What the relaxed density matrices get wrong

Example 1: thioformamide, in 6-31G

Thioformamide (CH₃NS, SMILES NC=S). Its nuclei are fixed at these points, in Å:
N 0.249 −1.518 0
C −0.502 −0.412 0
S 0.109 1.096 0
H4 1.252 −1.416 0
H5 −0.149 −2.441 0
H6 −1.575 −0.58 0
We keep 18 electrons in 30 localized RHF/6-31G orbitals, and freeze 14 core electrons. Filled in Hartree–Fock: 1 = σ(N–C), 2 = πz(N–C), 3 = σ(N–H4), 4 = σ(N–H5), 5 = σ(C–S), 6 = πz(C–S), 7 = σ(C–H6), 8 = s(S), 9 = p(S). Empty: 10 = σ*(N–C), 11 = πz*(N–C–S), 12 = σ*(N–H4), 13 = σ*(N–H5), 14 = σ*(C–S), 15 = σ*(C–H6). Outer (empty, and beyond the valence shells): 16–19 = s, px, py, pz on N; 20–23 = s, px, py, pz on C; 24–27 = s, px, py, pz on S; 28 = s on H4; 29 = s on H5; 30 = s on H6.

H is the Hamiltonian in these orbitals, defined by its integrals rounded to doubles, and E₀ is its lowest singlet energy, in this finite basis and not the continuum. Energies are in millihartree, measured from the Hartree–Fock energy, rounded to −491.50047 hartree. Hartree–Fock means the solution that our iterations reach, which need not be the lowest. Bounds are proved, rounding errors included, and other numbers are only computed. The bounds are rounded outwards, and the windows between them come from the printed numbers. A solve can stop short of its optimum, usually by under 0.1 millihartree, so two solves of the same program can differ slightly.

A lower bound L comes from a semidefinite program that writes H − L as a sum of squares, plus terms that vanish at this electron number and spin. The P, Q and G conditions supply the squares O†O in which O is a sum of terms a_p a_q (P), of terms a†_p a†_q (Q), or of terms a†_p a_q and a constant (G). The T2′ condition supplies (C + u)†(C + u) + (C + v)(C + v)†, whose three-body parts cancel. Here C is a sum of cubic terms a†_p a_q a_r, and u and v are sums of single annihilators. The T1 condition supplies C†C + CC† with C a sum of terms a_p a_q a_r. For a singlet, T1 and T2′ each split by the spin of C, into a doublet and a quartet part. The quartet part of T2′ has no u or v, so it is plain T2. The dual program minimizes the energy over one- and two-electron density matrices that give the vanishing terms a zero mean and no allowed square a negative one. No real state need have these relaxed density matrices. A square's mean is a quadratic form in its coefficients, so each condition says that this form's matrix has no negative eigenvalue. To write it, we normal-order the terms with respect to Hartree–Fock, and count distinct products of spin-orbital operators as orthonormal.

An upper bound comes from a trial state, for which we try two or more choices of orbitals and starting point, suggested by a rough solve with the whole T2′ doublet, and keep the most promising. Apart from the bound, we compute the state's second-order perturbation correction, from a random sample of its terms if there are too many to sum. After the rough solve, each solve starts near the trial state's density matrices or from an earlier solution, so a relaxed value that hardly affects the lower bound can stay too close to the trial state's.

A selected-CI trial state of about 2 million determinants in localized orbitals gives E₀ ≤ −279.4, and second-order perturbation theory would lower its energy by 2.9. In the tables of lower bounds, each row adds its own conditions to P, Q and G. T2′ there means its doublet part. Some rows restrict the index triples pqr of C, but not u and v. Occupied means filled in Hartree–Fock, and outer orbitals are the empty ones beyond the valence shells. Before the bound comes the lowest eigenvalue of the added matrix at the relaxed density matrices of P, Q and G, in thousandths. A negative eigenvalue is a violation, and any above −0.05 is shown as 0.
conditions | T2′ triples | lowest eigenvalue | E₀ ≥ | window
(a) P, Q and G alone | 0 | – | −378.7 | 99.3
(b) T1 | – | −15.3 | −350.3 | 70.9
(c) T2′ with q or r occupied | 13770 | −34.8 | −299.3 | 19.9
(d) T2′ in full | 27000 | −41.3 | −285.4 | 6.0

To see how each relaxation gets below the truth, we compare its density matrices with the trial state's, which are themselves only approximate. Write H as its Hartree–Fock energy plus the Fock operator and the repulsion, both normal-ordered with respect to Hartree–Fock. The class (pq|rs) holds the repulsion's terms that move one electron from q to p and another from s to r, and their adjoints, where f is a filled spin orbital and e an empty one. These are their means.
part of H | trial state | (a) | (b) | (c) | (d)
Fock operator | 328.4 | 490.8 | 457.7 | 389.9 | 353.3
(fe|fe), double excitations | −539.7 | −742.5 | −686.3 | −584.1 | −556.6
(fe|ef), exchange between a hole and a particle | 110.1 | 172.3 | 153.9 | 125.3 | 115.6
(ff|ee), attraction between a hole and a particle | −322.7 | −1018.6 | −849.1 | −475.3 | −354.2
(ff|ff), scattering of two holes | 86.0 | 388.4 | 323.8 | 141.7 | 94.7
(ee|ee), scattering of two particles | 86.8 | 382.5 | 300.3 | 139.2 | 95.6
(ff|fe), a hole making a particle–hole pair | −9.4 | −22.0 | −28.4 | −14.5 | −11.4
(ee|fe), a particle making a particle–hole pair | −19.0 | −29.6 | −22.1 | −21.5 | −22.3
total, before rounding | −279.5 | −378.8 | −350.2 | −299.3 | −285.4
A total can fall slightly below its proved lower bound, as the relaxed density matrices aren't fully converged.

The Fock operator charges for moving electrons. These are the changes in occupation from Hartree–Fock, in thousandths, for some of the orbitals.
orbital | trial state | (a) | (b) | (c) | (d)
1 σ(N–C) | −27 | −34 | −33 | −28 | −28
2 πz(N–C) | −44 | −82 | −73 | −59 | −49
3 σ(N–H4) | −27 | −34 | −34 | −28 | −28
5 σ(C–S) | −31 | −40 | −40 | −33 | −34
6 πz(C–S) | −70 | −105 | −97 | −89 | −76
7 σ(C–H6) | −29 | −42 | −40 | −32 | −31
8 s(S) | −18 | −29 | −27 | −21 | −20
9 p(S) | −22 | −58 | −55 | −53 | −26
10 σ*(N–C) | 27 | 39 | 37 | 35 | 29
11 πz*(N–C–S) | 90 | 130 | 124 | 113 | 98
12 σ*(N–H4) | 23 | 38 | 36 | 29 | 25
13 σ*(N–H5) | 22 | 36 | 34 | 28 | 24
14 σ*(C–S) | 34 | 47 | 48 | 42 | 36
15 σ*(C–H6) | 23 | 35 | 31 | 28 | 24
16 outer s(N) | 2.6 | 4.5 | 4.3 | 3.2 | 2.8
17 outer px(N) | 3.3 | 5.8 | 5.5 | 4.2 | 3.7
20 outer s(C) | 2.7 | 5.7 | 5.3 | 3.6 | 3.0
21 outer px(C) | 4.5 | 7.9 | 7.0 | 5.8 | 5.1
24 outer s(S) | 9 | 18 | 15 | 11 | 10
25 outer px(S) | 10 | 15 | 14 | 12 | 11
28 outer s(H4) | 2.3 | 5.0 | 5.3 | 3.2 | 2.6

Next we sort the amplitudes ⟨a†_a↑ a†_b↓ a_j↓ a_i↑⟩ of the double excitations by their size in the trial state. The entries are the sums of their squares, in thousandths.
size (leaving out those under 0.0003) | number | trial state | (a) | (b) | (c) | (d)
over 0.03 | 13 | 54.3 | 86.7 | 71.6 | 59.6 | 55.5
0.01 to 0.03 | 106 | 27.6 | 54.6 | 45.8 | 32.0 | 29.2
0.003 to 0.01 | 706 | 21.2 | 77.2 | 53.4 | 28.7 | 23.6
0.001 to 0.003 | 2050 | 6.49 | 42.5 | 27.6 | 10.4 | 7.83
0.0003 to 0.001 | 4221 | 1.44 | 17.5 | 11.0 | 2.64 | 1.94

Last, in each class, some of the single means that P, Q and G get most wrong. Each is of a†_p↑ a†_r↓ a_s↓ a_q↑, normal-ordered and in thousandths, and comes after its coefficient (pq|rs) in H.

Double excitations:
p,q,r,s | (pq|rs) | trial state | (a) | (b) | (c) | (d)
1,12,1,13: σ(N–C), σ*(N–H4), σ(N–C), σ*(N–H5) | −16 | 5.0 | 24.9 | 12.2 | 9.6 | 5.5
2,11,2,11: πz(N–C), πz*(N–C–S), πz(N–C), πz*(N–C–S) | 78 | −68.1 | −104.9 | −87.6 | −75.3 | −70.2
5,10,5,15: σ(C–S), σ*(N–C), σ(C–S), σ*(C–H6) | 16 | −6.3 | −26.2 | −13.7 | −10.7 | −6.8
6,11,6,11: πz(C–S), πz*(N–C–S), πz(C–S), πz*(N–C–S) | 91 | −117.4 | −142.6 | −131.7 | −121.5 | −118.2
6,24,6,24: πz(C–S), outer s(S), πz(C–S), outer s(S) | 22 | −14.6 | −37.5 | −27.6 | −16.3 | −15.3
9,14,9,14: p(S), σ*(C–S), p(S), σ*(C–S) | 22 | −18.2 | −42.8 | −31.6 | −20.7 | −19.5
9,24,9,24: p(S), outer s(S), p(S), outer s(S) | 25 | −19.9 | −39.1 | −31.0 | −21.7 | −20.8

Exchange between a hole and a particle:
p,q,r,s | (pq|rs) | trial state | (a) | (b) | (c) | (d)
2,11,11,2: πz(N–C), πz*(N–C–S), πz*(N–C–S), πz(N–C) | 78 | 5.7 | 10.2 | 8.4 | 7.6 | 6.5
6,11,10,9: πz(C–S), πz*(N–C–S), σ*(N–C), p(S) | 21 | 4.2 | 7.8 | 6.6 | 4.8 | 4.5
6,11,14,8: πz(C–S), πz*(N–C–S), σ*(C–S), s(S) | 20 | 4.9 | 9.0 | 6.8 | 5.5 | 5.1

Attraction between a hole and a particle:
p,q,r,s | (pq|rs) | trial state | (a) | (b) | (c) | (d)
2,2,11,11: πz(N–C), πz(N–C), πz*(N–C–S), πz*(N–C–S) | 378 | −7.7 | −24.6 | −18.8 | −11.9 | −8.7
6,6,11,11: πz(C–S), πz(C–S), πz*(N–C–S), πz*(N–C–S) | 358 | −17.7 | −33.9 | −29.4 | −22.4 | −19.1
7,7,11,11: σ(C–H6), σ(C–H6), πz*(N–C–S), πz*(N–C–S) | 427 | −1.9 | −11.7 | −9.2 | −4.6 | −2.3

Scattering of two holes:
p,q,r,s | (pq|rs) | trial state | (a) | (b) | (c) | (d)
2,2,2,2: πz(N–C), πz(N–C), πz(N–C), πz(N–C) | 580 | 9.4 | 21.5 | 18.6 | 11.9 | 9.7
2,2,6,6: πz(N–C), πz(N–C), πz(C–S), πz(C–S) | 241 | 1.4 | 16.6 | 10.2 | 6.3 | 2.2
2,2,9,9: πz(N–C), πz(N–C), p(S), p(S) | 209 | 0.6 | 14.6 | 10.2 | 4.7 | 1.1
6,6,6,6: πz(C–S), πz(C–S), πz(C–S), πz(C–S) | 406 | 18.4 | 30.2 | 27.8 | 23.2 | 18.9

Scattering of two particles:
p,q,r,s | (pq|rs) | trial state | (a) | (b) | (c) | (d)
11,11,11,11: πz*(N–C–S), πz*(N–C–S), πz*(N–C–S), πz*(N–C–S) | 464 | 22.9 | 41.3 | 39.5 | 27.3 | 24.1
11,11,12,12: πz*(N–C–S), πz*(N–C–S), σ*(N–H4), σ*(N–H4) | 296 | 1.5 | 9.7 | 9.0 | 3.3 | 1.9

A hole making a particle–hole pair:
p,q,r,s | (pq|rs) | trial state | (a) | (b) | (c) | (d)
2,2,2,11: πz(N–C), πz(N–C), πz(N–C), πz*(N–C–S) | 105 | −3.0 | −9.9 | −6.3 | −5.1 | −3.8
6,6,6,11: πz(C–S), πz(C–S), πz(C–S), πz*(N–C–S) | 32 | −8.1 | −12.4 | −10.8 | −9.6 | −8.9

A particle making a particle–hole pair:
p,q,r,s | (pq|rs) | trial state | (a) | (b) | (c) | (d)
1,10,11,11: σ(N–C), σ*(N–C), πz*(N–C–S), πz*(N–C–S) | −53 | 2.6 | 4.9 | 4.2 | 3.2 | 2.8
2,11,11,11: πz(N–C), πz*(N–C–S), πz*(N–C–S), πz*(N–C–S) | −38 | 2.0 | 5.7 | 4.2 | 3.1 | 2.4
7,11,11,14: σ(C–H6), πz*(N–C–S), πz*(N–C–S), σ*(C–S) | 13 | −0.3 | −2.7 | −1.2 | −0.6 | −0.4
7,12,11,11: σ(C–H6), σ*(N–H4), πz*(N–C–S), πz*(N–C–S) | 7 | −0.3 | −2.7 | −1.2 | −0.3 | −0.4

With P, Q and G alone, 16 of the 25 errors here that have a nonzero coefficient lower the energy. Over whole classes, that relaxation's errors are 162.4 in the Fock operator, −202.8 in the double excitations, 62.2 in the exchange, −695.9 + 302.4 + 295.7 = −97.8 in the attraction and scattering together, and −12.6 − 10.6 = −23.2 in the last two classes.

Example 2: the thiocyanate ion with its C–S bond stretched to 2.80 Å, in 6-31G

The definitions and methods carry over from above, with every symbol now referring to this example.

The thiocyanate ion (CNS⁻, SMILES N#C[S-]), with its C–S bond stretched from 1.62 to 2.80 Å. Its nuclei are fixed at these points, in Å:
N 0 0 2.428
C 0 0 1.264
S 0 0 −1.536
We keep 16 electrons in 24 localized RHF/6-31G orbitals, and freeze 14 core electrons. Filled in Hartree–Fock: 1 = sp(N), 2 = σ(N–C), 3 = πx(N–C), 4 = πy(N–C), 5 = σ(C–S), 6 = s(S), 7 = px(S), 8 = py(S). Empty: 9 = σ*(N–C), 10 = πx*(N–C), 11 = πy*(N–C), 12 = σ*(C–S). Outer (empty, and beyond the valence shells): 13–16 = s, px, py, pz on N; 17–20 = s, px, py, pz on C; 21–24 = s, px, py, pz on S.

Energies are in millihartree, measured from the Hartree–Fock energy, rounded to −489.69532 hartree.

A selected-CI trial state of about 2 million determinants in localized orbitals gives E₀ ≤ −280.5, and second-order perturbation theory would lower its energy by 0.62.
conditions | T2′ triples | lowest eigenvalue | E₀ ≥ | window
(a) P, Q and G alone | 0 | – | −364.8 | 84.3
(b) T1 | – | −30.1 | −340.0 | 59.5
(c) T2′ with at least one index occupied | 9728 | −69.5 | −292.5 | 12.0
(d) T2′ in full | 13824 | −71.6 | −286.4 | 5.9

part of H | trial state | (a) | (b) | (c) | (d)
Fock operator | 375.7 | 575.3 | 542.0 | 467.1 | 422.3
(fe|fe), double excitations | −527.2 | −665.3 | −625.3 | −537.2 | −531.5
(fe|ef), exchange between a hole and a particle | 146.1 | 205.1 | 188.0 | 160.3 | 151.5
(ff|ee), attraction between a hole and a particle | −460.7 | −1165.0 | −1009.7 | −638.3 | −531.5
(ff|ff), scattering of two holes | 130.5 | 397.5 | 340.9 | 177.8 | 145.5
(ee|ee), scattering of two particles | 123.2 | 393.4 | 326.5 | 172.8 | 139.9
(ff|fe), a hole making a particle–hole pair | −29.2 | −50.1 | −50.6 | −43.4 | −37.2
(ee|fe), a particle making a particle–hole pair | −39.0 | −55.5 | −52.1 | −51.5 | −45.4
total, before rounding | −280.6 | −364.5 | −340.4 | −292.5 | −286.4
A total can fall slightly below its proved lower bound, as the relaxed density matrices aren't fully converged.

These are the changes in occupation from Hartree–Fock, in thousandths, for some of the orbitals.
orbital | trial state | (a) | (b) | (c) | (d)
1 sp(N) | −38 | −78 | −69 | −53 | −47
2 σ(N–C) | −25 | −35 | −34 | −30 | −28
3 πx(N–C) | −83 | −121 | −109 | −96 | −90
5 σ(C–S) | −159 | −200 | −197 | −195 | −181
6 s(S) | −20 | −24 | −22 | −21 | −21
7 px(S) | −29 | −105 | −103 | −78 | −49
9 σ*(N–C) | 19 | 29 | 25 | 22 | 21
10 πx*(N–C) | 80 | 108 | 108 | 93 | 87
12 σ*(C–S) | 187 | 387 | 358 | 320 | 252
13 outer s(N) | 7 | 11 | 10 | 8 | 8
14 outer px(N) | 7 | 11 | 10 | 8 | 8
17 outer s(C) | 7 | 12 | 11 | 9 | 8
18 outer px(C) | 5.8 | 9.3 | 9.3 | 6.7 | 6.3
21 outer s(S) | 11 | 20 | 17 | 12 | 11
22 outer px(S) | 16 | 21 | 20 | 17 | 17

Next we sort the amplitudes ⟨a†_a↑ a†_b↓ a_j↓ a_i↑⟩ of the double excitations by their size in the trial state.
size (leaving out those under 0.0003) | number | trial state | (a) | (b) | (c) | (d)
over 0.03 | 34 | 111 | 172 | 146 | 112 | 111
0.01 to 0.03 | 111 | 31.7 | 71.6 | 55.4 | 32.0 | 31.8
0.003 to 0.01 | 425 | 12.2 | 36.5 | 29.4 | 13.3 | 12.8
0.001 to 0.003 | 634 | 2.42 | 15.4 | 12.5 | 2.96 | 2.75
0.0003 to 0.001 | 942 | 0.32 | 4.6 | 3.1 | 0.45 | 0.41

Last, in each class, some of the single means that P, Q and G get most wrong.

Double excitations:
p,q,r,s | (pq|rs) | trial state | (a) | (b) | (c) | (d)
1,11,1,11: sp(N), πy*(N–C), sp(N), πy*(N–C) | 50 | −31.8 | −59.9 | −48.4 | −34.4 | −33.0
1,10,5,10: sp(N), πx*(N–C), σ(C–S), πx*(N–C) | −13 | 15.1 | 38.2 | 25.5 | 17.2 | 16.7
1,12,5,12: sp(N), σ*(C–S), σ(C–S), σ*(C–S) | 7 | −30.2 | −54.7 | −43.4 | −29.1 | −29.7
3,11,3,11: πx(N–C), πy*(N–C), πx(N–C), πy*(N–C) | 15 | −11.2 | 9.8 | 0.9 | −9.7 | −10.4
5,9,5,9: σ(C–S), σ*(N–C), σ(C–S), σ*(N–C) | 32 | −9.3 | −31.7 | −16.5 | −10.2 | −9.4
5,11,5,11: σ(C–S), πy*(N–C), σ(C–S), πy*(N–C) | 52 | −31.9 | −90.4 | −57.4 | −37.9 | −35.5
5,12,8,11: σ(C–S), σ*(C–S), py(S), πy*(N–C) | −5 | 13.9 | 49.3 | 38.2 | 16.3 | 15.7

Exchange between a hole and a particle:
p,q,r,s | (pq|rs) | trial state | (a) | (b) | (c) | (d)
1,12,12,1: sp(N), σ*(C–S), σ*(C–S), sp(N) | 5 | 5.2 | 14.7 | 10.1 | 11.6 | 9.9
1,12,12,5: sp(N), σ*(C–S), σ*(C–S), σ(C–S) | 7 | 9.1 | 17.5 | 15.0 | 13.4 | 11.5
3,10,11,4: πx(N–C), πx*(N–C), πy*(N–C), πy(N–C) | 123 | 14.4 | 21.7 | 17.9 | 14.9 | 14.1
3,12,12,3: πx(N–C), σ*(C–S), σ*(C–S), πx(N–C) | 4 | −0.2 | 9.4 | −1.7 | 5.9 | 3.8

Attraction between a hole and a particle:
p,q,r,s | (pq|rs) | trial state | (a) | (b) | (c) | (d)
5,5,10,10: σ(C–S), σ(C–S), πx*(N–C), πx*(N–C) | 425 | −7.0 | −34.4 | −19.9 | −12.1 | −9.1
5,5,12,12: σ(C–S), σ(C–S), σ*(C–S), σ*(C–S) | 320 | −37.3 | −64.5 | −60.5 | −46.3 | −40.2
8,8,12,12: py(S), py(S), σ*(C–S), σ*(C–S) | 393 | −7.4 | −40.3 | −40.7 | −24.3 | −15.1

Scattering of two holes:
p,q,r,s | (pq|rs) | trial state | (a) | (b) | (c) | (d)
5,5,5,5: σ(C–S), σ(C–S), σ(C–S), σ(C–S) | 548 | 36.3 | 62.8 | 52.0 | 37.0 | 35.3
5,5,8,8: σ(C–S), σ(C–S), py(S), py(S) | 234 | 2.2 | 23.5 | 16.3 | 11.4 | 6.1

Scattering of two particles:
p,q,r,s | (pq|rs) | trial state | (a) | (b) | (c) | (d)
10,10,12,12: πx*(N–C), πx*(N–C), σ*(C–S), σ*(C–S) | 226 | 7.9 | 26.0 | 28.6 | 14.5 | 11.1
11,11,11,11: πy*(N–C), πy*(N–C), πy*(N–C), πy*(N–C) | 550 | 20.3 | 41.6 | 30.0 | 22.7 | 21.1
12,12,12,12: σ*(C–S), σ*(C–S), σ*(C–S), σ*(C–S) | 435 | 47.3 | 96.3 | 108.5 | 69.3 | 52.0

A hole making a particle–hole pair:
p,q,r,s | (pq|rs) | trial state | (a) | (b) | (c) | (d)
1,5,12,5: sp(N), σ(C–S), σ*(C–S), σ(C–S) | −5 | −9.6 | −17.8 | −14.9 | −11.5 | −10.9
5,5,7,10: σ(C–S), σ(C–S), px(S), πx*(N–C) | −6 | 2.8 | 8.9 | 7.7 | 3.0 | 3.1
5,8,8,12: σ(C–S), py(S), py(S), σ*(C–S) | −8 | 0.1 | 7.1 | 2.6 | 6.7 | 3.6

A particle making a particle–hole pair:
p,q,r,s | (pq|rs) | trial state | (a) | (b) | (c) | (d)
6,24,12,21: s(S), outer pz(S), σ*(C–S), outer s(S) | −18 | 1.5 | 10.1 | 7.0 | 3.4 | 2.0
7,22,12,24: px(S), outer px(S), σ*(C–S), outer pz(S) | −47 | 3.3 | 10.5 | 8.8 | 5.4 | 4.3

With P, Q and G alone, 13 of the 24 errors here that have a nonzero coefficient lower the energy. Over whole classes, that relaxation's errors are 199.6 in the Fock operator, −138.1 in the double excitations, 59.0 in the exchange, −704.3 + 267.0 + 270.2 = −167.1 in the attraction and scattering together, and −20.9 − 16.5 = −37.4 in the last two classes.